The order of the low levels of He₂H₂⁴⁺ (square, R = 1.5 bohr)

Two electrons move in the continuum around fixed nuclei: He(1), H(1), He(2) and H(2) go round a square of side R, where R = 1.5. In atomic units Ĥ = h₁ + h₂ + 1/r₁₂, with h = −∇²/2 − 2/r_He(1) − 1/r_H(1) − 2/r_He(2) − 1/r_H(2). Energies omit the nuclear repulsion, 4·2/1.5 + 1/2.1213 + 4/2.1213 ≈ 7.690. The point group is D2h, with He(1) at (1.06, 0, 0), H(1) at (0, 1.06, 0), He(2) at (−1.06, 0, 0) and H(2) at (0, −1.06, 0). Levels are numbered 1¹Ag, 2¹Ag, … in each sector. How much of their order can be proved?

Bounds are rounded outwards (lower ones down, upper ones up). Gaps come from the printed numbers.

The states of h below −0.95 are counted by the eigenvalues above 1 of its Birman–Schwinger kernel. Expanding that in 2024 Sturmians, with a bound on the rest, shows that eigenvalue number 28 is at most 0.974, so there are only 27: 7×ag + 5×b₃u + 4×b₂u + 4×b₁u + 2×b₁g + 2×b₂g + 2×b₃g + au. Gaussian orbitals |i⟩ approximate those, and b₂u + 3×ag + 2×b₃u + b₁g + b₂g + b₃g more allow for correlation. Bounds on their residuals prove h ≥ Σ eᵢ|i⟩⟨i| − 0.95(1 − P), where P projects on all 36. These are the main ones used below, with their radius about the centre of charge, their mean inverse distance from each kind of centre (which shows where they sit) and their e:

orbital | √⟨r²⟩ | ⟨1/r_He(1)⟩ | ⟨1/r_H(1)⟩ | e
1ag | 1.13 | 1.16 | 0.80 | −4.612
1b₃u | 1.29 | 1.35 | 0.66 | −4.072
1b₂u | 1.46 | 0.66 | 1.01 | −3.053
2ag | 1.52 | 0.92 | 0.84 | −2.629
1b₁u | 1.6 | 0.63 | 0.61 | −2.523
3ag | 2.3 | 0.55 | 0.54 | −2.071
1b₁g | 2.1 | 0.59 | 0.57 | −1.943
2b₃u | 2.7 | 0.53 | 0.41 | −1.730

Without repulsion a configuration has its bare energy, the sum of its e. A state with an electron outside P is only known to lie above −4.612 − 0.95 = −5.562, a ceiling on every bound from these orbitals. Bazley's projection restores part of the repulsion: by Cauchy–Schwarz, 1/r₁₂ is at least the operator that is (Q r₁₂ Q)⁻¹ on a set Q of configurations and 0 elsewhere, so that replacement lowers every level. Here Q holds all 1296 products, and the true Ĥ in the same space gives upper bounds (53 s). Each gap is relative to the level's distance below the one-electron ion at −4.611.

level | leading configuration (uncertified) | its bare energy | lower | upper | gap
1¹Ag | (1ag)² 92% | −4.612 − 4.612 = −9.224 | −8.461 | −8.433 | 0.73%
1³B₃u | 1ag 1b₃u over 99% | −4.612 − 4.072 = −8.684 | −8.153 | −8.146 | 0.20%
1¹B₃u | 1ag 1b₃u 95% | −4.612 − 4.072 = −8.684 | −7.641 | −7.561 | 2.7%
2¹Ag | (1b₃u)² 82% | −4.072 − 4.072 = −8.144 | −7.319 | −7.262 | 2.2%
1³B₂u | 1ag 1b₂u 99% | −4.612 − 3.053 = −7.665 | −7.097 | −7.077 | 0.81%
1¹B₂u | 1ag 1b₂u 96% | −4.612 − 3.053 = −7.665 | −6.964 | −6.907 | 2.5%
1³Ag | 1ag 2ag 98% | −4.612 − 2.629 = −7.241 | −6.638 | −6.619 | 0.95%
1³B₁u | 1ag 1b₁u 98% | −4.612 − 2.523 = −7.135 | −6.594 | −6.572 | 1.1%
1³B₁g | 1b₃u 1b₂u 98% | −4.072 − 3.053 = −7.125 | −6.547 | −6.527 | 1.0%
1¹B₁g | 1b₃u 1b₂u 92% | −4.072 − 3.053 = −7.125 | −6.546 | −6.522 | 1.3%
1¹B₁u | 1ag 1b₁u 95% | −4.612 − 2.523 = −7.135 | −6.516 | −6.469 | 2.5%
3¹Ag | 1ag 2ag 82% | −4.612 − 2.629 = −7.241 | −6.472 | −6.399 | 4.1%
2³Ag | 1ag 3ag 96% | −4.612 − 2.071 = −6.683 | −6.231 | −6.219 | 0.75%
4¹Ag | 1ag 3ag 90% | −4.612 − 2.071 = −6.683 | −6.172 | −6.144 | 1.8%
2³B₃u | 1b₃u 2ag 98% | −4.072 − 2.629 = −6.701 | −6.152 | −6.137 | 0.98%
1¹B₂g | 1b₃u 1b₁u 64% | −4.072 − 2.523 = −6.595 | −6.102 | −6.088 | 0.95%
1³B₂g | 1b₃u 1b₁u 77% | −4.072 − 2.523 = −6.595 | −6.080 | −6.062 | 1.2%
2³B₁g | 1ag 1b₁g 96% | −4.612 − 1.943 = −6.555 | −6.053 | −6.039 | 0.98%
2¹B₁g | 1ag 1b₁g 87% | −4.612 − 1.943 = −6.555 | −5.998 | −5.962 | 2.7%
2¹B₃u | 1ag 2b₃u 70% | −4.612 − 1.730 = −6.342 | −5.966 | −5.951 | 1.1%
3³B₃u | 1ag 2b₃u 92% | −4.612 − 1.730 = −6.342 | −5.953 | −5.945 | 0.60%

The same calculation puts every other level at −5.923 or above, so exactly 11·1 + 10·3 = 41 states lie lower, counting each level's spin and spatial degeneracy. The proved order is 1¹Ag < 1³B₃u < 1¹B₃u < 2¹Ag < 1³B₂u < 1¹B₂u < 1³Ag < 1³B₁u < {1³B₁g, 1¹B₁g} < {1¹B₁u, 3¹Ag} < 2³Ag < {4¹Ag, 2³B₃u} < 1¹B₂g < 1³B₂g < 2³B₁g < {2¹B₁g, 2¹B₃u, 3³B₃u}, with chains of overlapping enclosures in braces. Within braces, 2¹B₁g lies below 3³B₃u. Repulsion puts 1¹B₁g below 3¹Ag, although 1b₃u 1b₂u starts 0.116 above 1ag 2ag.

Separate Temple–Lehmann bounds with correlated Gaussians narrow 1¹Ag to [−8.4362960, −8.4362162], 1³B₃u to [−8.1468103, −8.1467897] and 1¹B₃u to [−7.5703373, −7.5702657].

Where one configuration makes up at least half of both a triplet and a singlet of the same symmetry, the best of these enclosures test Hund's rule. The means are those of the pure configuration in each spin:

configuration | levels | ⟨r₁₂⟩ | ⟨1/r₁₂⟩ | singlet − triplet | lower level
1ag 1b₃u | 1³B₃u, 1¹B₃u | 2.02, 1.09 | 0.548, 1.24 | [0.5764524, 0.5765446] | triplet
1ag 1b₂u | 1³B₂u, 1¹B₂u | 1.89, 1.56 | 0.604, 0.818 | [0.113, 0.190] | triplet
1ag 2ag | 1³Ag, 3¹Ag | 1.79, 1.70 | 0.641, 0.855 | [0.147, 0.239] | triplet
1ag 1b₁u | 1³B₁u, 1¹B₁u | 1.98, 1.75 | 0.585, 0.726 | [0.056, 0.125] | triplet
1b₃u 1b₂u | 1³B₁g, 1¹B₁g | 1.85, 1.82 | 0.617, 0.670 | [−0.019, 0.025] | undecided
1ag 3ag | 2³Ag, 4¹Ag | 2.38, 2.31 | 0.492, 0.600 | [0.047, 0.087] | triplet
1b₃u 1b₁u | 1³B₂g, 1¹B₂g | 1.97, 1.94 | 0.587, 0.646 | [−0.040, −0.008] | singlet
1ag 1b₁g | 2³B₁g, 2¹B₁g | 2.19, 2.15 | 0.539, 0.611 | [0.041, 0.091] | triplet
1ag 2b₃u | 3³B₃u, 2¹B₃u | 2.77, 2.75 | 0.431, 0.488 | [−0.021, 0.002] | undecided